From density inequalities to an energy bound: Fm¹¹⁺

The fermium ion Fm¹¹⁺ has 89 electrons and a fixed nucleus, with H = Σᵢ(−½∇ᵢ² − 100/rᵢ) + W (continuum, nonrelativistic, atomic units), where W sums 1/rᵢⱼ over 3916 pairs. A state with density ρ has kinetic energy T ≥ K∫ρ^(5/3) with K = 2.235 (Lieb–Thirring, with Frank, Hundertmark, Jex and Nam's constant), and ⟨W⟩ ≥ D(ρ) − C∫ρ^(4/3) with C = 1.68 (Lieb–Oxford), where D is the Hartree energy. Use them to bound Fm¹¹⁺'s lowest energy E.

Bounds are rounded outwards (lower ones down, upper ones up). Gaps and percentages come from the printed numbers.

The Hartree–Fock determinant [Xe] 4f¹⁴ 5d¹⁰ 5f⁹ 6s² ⁶H° gives E ≤ −31250. It has T = 31250 against K∫ρ^(5/3) = 23280, and a repulsion 489 below its Hartree energy against the allowance C∫ρ^(4/3) = 1073 (ρ spherically averaged). So Lieb–Thirring gives away 7970, or 26% of T, and Lieb–Oxford 584.

Without W, Lieb–Thirring gives E ≥ −1.471 × 100² × 89^(1/3) ≥ −65677, where the exact shells give −100²(2/2 + 8/8 + 18/18 + 32/32 + 29/50) ≥ −45800. To keep W, use D(ρ) ≥ ∫Vρ − D(σ), which drops D(ρ − σ) ≥ 0. Here σ is a sum of Gaussians of charges q and radii a, with the potential V = Σq erf(r/a)/r. Then E ≥ 89μ − D(σ) + ∫min[Kρ^(5/3) − Cρ^(4/3) − (100/r − V + μ)ρ], minimized over ρ at each point. With (q, a) = (2, 0.0088), (11.6, 0.042), (32.4, 0.14), (41.9, 0.41) and μ = −10, E ≥ −47223. That is still 1423 below the bare shells.

Instead, apply Lieb–Thirring only to a share ε of T, just to tame the concave term, and keep the rest exact. As f(ρ) = εKρ^(5/3) − Cρ^(4/3) ≥ −C²ρ/(4εK), that costs about εT + 89C²/(4εK) = 31250ε + 28.1/ε, which suggests ε ≈ 0.030. The full bound is best at ε = 0.029, which leaves 89 electrons in h = −0.4855∇² − 100/r + V − C²/(0.116K), a shift of about 10.9. Then (q, a) = (1.2, 0.0085), (5, 0.033), (14.2, 0.087), (34.6, 0.23), (33.6, 0.66) gives D(σ) ≤ 11672.61 (the unrounded sum of self-energies near 67.6, 302, 925, 2077, 682 and cross terms near 199, 220, 204, 68.9, 861, 840, 287, 2255, 809, 1877) and, per electron, the lower bounds 1s² −4501.86, 2s² −802.29, 2p⁶ −777.70, 3s² −218.33, 3p⁶ −206.31, 3d¹⁰ −183.95, 4s² −68.93, 4p⁶ −63.31, 4d¹⁰ −52.83, 4f¹⁴ −38.26, 5s² −27.88, 5p⁶ −25.60, 5d¹⁰ −21.56, 6s² −17.47, 5f⁹ −16.78, so E ≥ −20981.10 − 11672.61 ≥ −32654.

A better line under f is a tangent to its convex envelope g, taken at the local value of σ: f(ρ) ≥ g(σ) + g′(σ)(ρ − σ). For ε = 0.043, g = f above ρ = (C/(2εK))³ = 668, where the determinant has about 23 electrons. Now h = −0.4785∇² − 100/r + V + g′(σ), with (q, a) = (0.15, 0.0044), (1.2, 0.01), (5.2, 0.035), (14.2, 0.089), (34.4, 0.23), (33.5, 0.65). The tables give its terms at a few radii (adding V's parts as rounded), and then its filled levels beside the unscreened ones.

r | σ | V | g′(σ)
0.01 | 105000 | 15 + 101 + 163 + 179 + 169 + 58 = 685 | 251
0.03 | 14200 | 5 + 40 + 134 + 173 + 168 + 58 = 578 | 39.7
0.1 | 1470 | 1 + 12 + 52 + 126 + 159 + 58 = 408 | −4.76
0.3 | 110 | 0.5 + 4.0 + 17.3 + 47.3 + 107.2 + 54.3 = 230.6 | −7.34
1 | 2.05 | 0.1 + 1.2 + 5.2 + 14.2 + 34.4 + 32.5 = 87.6 | −7.34
3 | under 0.001 | 0.05 + 0.40 + 1.73 + 4.73 + 11.47 + 11.17 = 29.55 | −7.34

subshell | electrons | −100²/(1.914n²) | determinant's orbital energy | level ≥
1s | 2 | −5225 | −4424 | −4341.23
2s | 2 | −1306 | −793 | −780.52
2p | 6 | −1306 | −769 | −759.16
3s | 2 | −581 | −213 | −212.04
3p | 6 | −581 | −201 | −201.24
3d | 10 | −581 | −179 | −180.74
4s | 2 | −327 | −62.3 | −64.60
4p | 6 | −327 | −56.5 | −59.33
4d | 10 | −327 | −45.8 | −49.31
4f | 14 | −327 | −30.7 | −35.19
5s | 2 | −209 | −19.2 | −24.05
5p | 6 | −209 | −16.8 | −21.88
5d | 10 | −209 | −12.4 | −17.97
6s | 2 | −145 | −7.10 | −13.88
5f | 9 | −209 | −7.14 | −13.26

With D(σ) ≤ 11777.58 (the unrounded sum of self-energies near 2.04, 57.4, 308, 904, 2053, 689 and cross terms near 18.6, 25.0, 27.0, 25.3, 8.72, 193, 215, 202, 69.8, 871, 868, 302, 2235, 818, 1886) and ∫[σg′(σ) − g(σ)] ≤ 387.51, E ≥ −20214.50 − 11777.58 − 387.51 ≥ −32380. Other shares, with σ refitted, give:

ε | constant shift: E ≥ | tangent: E ≥ | gain
0.01 | −33887 | −33877 | 10
0.02 | −32799 | −32718 | 81
0.09 | −34121 | −32633 | 1488
0.2 | −38598 | −33584 | 5014

Evaluating each step in the determinant splits the gap (uncertified):

step | constant, ε = 0.029 | tangent, ε = 0.043
Lieb–Oxford | 584 | 584
Lieb–Thirring on εT | 231 | 343
replacing f by a line | 571 | 190
D(ρ − σ) | 2 | 2
the rest (orbital relaxation, mesh and rounding) | 16 | 11

The pointwise, constant and tangent bounds miss the determinant by 51%, 4.5% and 3.6% of its energy. In the last, Lieb–Oxford causes 52% of the gap. The bound −32380 closes 92% of the bare shells' gap. Onsager's smearing, which needs no share of T, gives the best bound, E ≥ −31725. The pointwise, constant and tangent bounds took 0.4, 1 and 7 seconds, but the constant one started from the σ of Onsager's bound, which took 6.